Weighted clusters for the spin-1/2 Heisenberg model in a field on a bond-depleted dice lattice, J = (0.2, 0.3, 1, 0.5), h = 0.4

Spins 1/2 sit on an infinite dice lattice with 1/9 of its bonds removed. Its 2D cell has nine sites (A1, A2, B, C1 to C4, D1, D2), and C3(0,1) is C3 shifted by (0,1) cells. Each cell's 16 bonds form four symmetry classes:
class 1, J₁ = 0.2: A1–C1, A1–C2, A2–C3(0,1), A2–C4 (making three-site paths)
class 2, J₂ = 0.3: A1–C3, A1–C4(−1,0), A2–C1(0,1), A2–C2(1,0) (making three-site paths)
class 3, J₃ = 1: B–C1, B–C2(1,−1), B–C3(1,0), B–C4 (making four-arm stars)
class 4, J₄ = 0.5: A1–D1, A1–D2, A2–D1, A2–D2 (making squares)
H = Σ J Sᵢ·Sⱼ − h Σ Sᶻᵢ counts each bond once, with h = 0.4 and ħ = 1. Bound the ground-state energy per site, e.

Bounds are rounded outwards (lower ones down, upper ones up), and the levels in the term-by-term sum down. Gaps and percentages come from the printed numbers.

Let c₁, c₂, c₃, c₄ be the means of ⟨S·S⟩ over each class and m(A), m(B), m(C), m(D) those of ⟨Sᶻ⟩ over each letter's sites. Then e = (4/45)c₁ + (2/15)c₂ + (4/9)c₃ + (2/9)c₄ − (4/45)m(A) − (2/45)m(B) − (8/45)m(C) − (4/45)m(D). Let each bond take the field 0.2 |J| from an A site, 0.1 |J| from a B site, (4/15)|J| from a C site and 0.4 |J| from a D site. One bond splits by its total Sᶻ, with levels −0.05 ± √(0.1² + (1/150)²), 1/300, 29/300 in class 1; −0.075 ± √0.0226, 0.005, 0.145 in class 2; −0.25 ± √(0.5² + (1/12)²), 1/15, 13/30 in class 3; −0.125 ± √0.065, −0.025, 0.275 in class 4. Term by term, e ≥ −(4/9) × 0.1503 − (4/9) × 0.2254 − (4/9) × 0.7569 − (4/9) × 0.38 > −0.6723.

Any state bounds e from above. These repeat a unit along the given cell vectors, perhaps with commuting or disjoint gates on top, so that interval arithmetic can evaluate them on the infinite lattice.
optimized unit | repeated by | e ≤
nine unentangled spins | (1,0) (0,1) | −0.2888
nine spins with 16 commuting gates exp(−iθSᶻSᶻ), one a bond, in local axes | (1,0) (0,1) | −0.3670
one 14-site and one 13-site cluster | (1,2) (1,−1) | −0.3722
one 14-site and one 13-site cluster joined by six 4-site gates | (1,2) (1,−1) | −0.3759

For Anderson's cluster bound, spread one cell's total couplings, 0.8 for c₁, 1.2 for c₂, 4 for c₃, 2 for c₄, −0.8 for m(A), −0.4 for m(B), −1.6 for m(C) and −0.8 for m(D), over the matching terms in a cluster, to make an operator W. Averaged over its symmetry copies, ⟨W⟩ = 9e in the ground state, so e ≥ λ/9 for its lowest eigenvalue λ. The weights can be tuned, and other terms added with weights that cancel over equivalent places, since neither changes that average. These are five of 38 clusters tried with tuned weights, each the best trade-off of bound and simplicity in its size range, except IV, picked as a weaker contrast:
I, a class-2 bond with five of its seven neighbours: A1, C3, C4(−1,0), B(−1,0), C1, D1, D2
II, C1 with its three neighbours and five further sites: C1, A1, B, A2(0,−1), C2(1,−1), C3, D1, C4, D2
III, a class-3 bond with its five neighbours and five further sites: B, C1, C2(1,−1), A2(0,−1), C4, A1, C3(1,0), C3, D1, A2, D2, A1(1,0)
IV, a square with eight of its ten neighbours: A1, C1, A2(0,−1), C3, C4(−1,0), C2(1,−1), B, B(−1,0), D1, D2(0,−1), D2, D1(0,−1)
V, D1 with its two neighbours and eleven further sites: D1, A1, A2, D2, C1, C4, B, C2, C3(0,1), B(−1,1), C3, C2(1,0), A1(1,0), A2(0,−1)

The table has certified lower bounds on e, with the number of free weights in brackets. The gap is from a row's best bound to the best trial state's energy, relative to that energy's magnitude, 0.3759.
cluster | sites | bonds by class | equal weights | tuned weights | added pair terms | added three-site terms | gap | seconds
I | 7 | 1+2+2+2 | −0.4451 | −0.4382 (6) | −0.4382 (18) | −0.4382 (54) | 17% | 0.6
II | 9 | 2+3+3+2 | −0.4260 | −0.4091 (11) | −0.4082 (27) | −0.4080 (58) | 8.5% | 2
III | 12 | 3+5+4+4 | −0.3935 | −0.3851 (20) | −0.3839 (82) | not run | 2.1% | 20
IV | 12 | 2+4+4+4 | −0.4291 | −0.4279 (5) | −0.4276 (17) | −0.4275 (53) | 14% | 5
V | 14 | 6+4+4+4 | −0.4391 | −0.4158 (10) | −0.4156 (36) | not run | 11% | 38
On III, tuned weights close 48% of the gap from −0.3935 and added pair terms 6.8%. The 12 sites of III beat the 14 of V by 0.0317.

Number the sites of V from 1 to 14. Each row's terms share its weight evenly.
for | terms | equal weight | mean in a ground state of that W | tuned weight
c₁ | 2–5, 3–6 | 4/15 | −0.105 | 0.7
c₁ | 2–8, 3–9 | 4/15 | −0.160 | 0.14
c₁ | 11–14, 12–13 | 4/15 | −0.015 | −0.04
c₂ | 2–11, 3–12 | 0.6 | −0.356 | 0.26
c₂ | 5–14, 6–13 | 0.6 | −0.332 | 0.94
c₃ | 5–7, 6–7 | 2 | −0.488 | 3.92
c₃ | 8–10, 9–10 | 2 | −0.499 | 0.08
c₄ | 1–2, 1–3 | 1 | −0.412 | 1
c₄ | 2–4, 3–4 | 1 | −0.412 | 1
m(A) | 2, 3 | −0.4 | −0.310 | −0.5
m(A) | 13, 14 | −0.4 | 0.162 | −0.3
m(B) | 7 | −0.2 | −0.053 | −0.4
m(B) | 10 | −0.2 | −0.195 | 0
m(C) | 5, 6 | −8/15 | 0.126 | −1.67
m(C) | 8, 9 | −8/15 | 0.344 | 0.01
m(C) | 11, 12 | −8/15 | 0.442 | 0.06
m(D) | 1 | −0.4 | 0.361 | −0.4
m(D) | 4 | −0.4 | 0.361 | −0.4
Equal weights let m(C) be 0.126 on site 5 but 0.442 on the equivalent site 11. Tuning gives these two terms the weights −0.84 and 0.030, and both means become 0.334 in a mixture of the tuned W's lowest states. For total Sᶻ = −1, 0, 1, 2, 3, W's lowest levels are −3.7351, −3.7424, −3.7425, −3.7415, −3.6865, and no other sector goes below the least of them. With these rounded weights, interval Cholesky factorization proves W ≥ −3.7426, so e ≥ −0.4159. The table's −0.4158 comes from a separate certificate, with the weights tuned to seven decimals.

The best lower bound is the table's entry for III with added pair terms, whose certificate isn't printed. So −0.3839 ≤ e ≤ −0.3759, which is 0.0871 to 0.0951 below the unentangled state's −0.2888. Diagonalizing 9 sites with periods (1,0) (0,1) gives an uncertified −0.3843, which the lower bound rules out for the infinite lattice.
uncertified mean | optimum of cluster III | best trial state | difference × coefficient in e
c₁ | −0.2307 | −0.1878 | 0.0038
c₂ | −0.3408 | −0.2678 | 0.0097
c₃ | −0.3693 | −0.3709 | −0.0007
c₄ | −0.4141 | −0.4140 | 0.00002
m(A) | −0.3117 | −0.3479 | 0.0032
m(B) | −0.2772 | −0.3128 | 0.0016
m(C) | 0.3917 | 0.4380 | −0.0082
m(D) | 0.3620 | 0.3783 | −0.0014
The last column adds up to 0.0080, which is cluster III's gap.

Retuning cluster III, without added terms, at other values of h gives these bounds, beside some of its uncertified means:
h | e ≥ | m(A) | m(B) | m(C) | m(D)
0 | −0.3293 | 0.00 | 0.00 | 0.00 | 0.00
0.2 | −0.3552 | −0.28 | −0.25 | 0.35 | 0.35
0.6 | −0.4163 | −0.32 | −0.28 | 0.40 | 0.37
0.8 | −0.4485 | −0.27 | −0.28 | 0.41 | 0.36
1.2 | −0.5443 | 0.15 | −0.25 | 0.42 | 0.38
Used as a trial state at another h, the original ground state has energy e + (−(2/9)m(A) − (1/9)m(B) − (4/9)m(C) − (2/9)m(D))(h − 0.4), which can't be below that row's bound. Since e ≤ −0.3759, h = 0.8 gives (2/9)m(A) + (1/9)m(B) + (4/9)m(C) + (2/9)m(D) ≤ (−0.4485 + 0.3759)/(−0.4) ≤ 0.182 and h = 0 gives (2/9)m(A) + (1/9)m(B) + (4/9)m(C) + (2/9)m(D) ≥ (−0.3293 + 0.3759)/0.4 ≥ 0.116.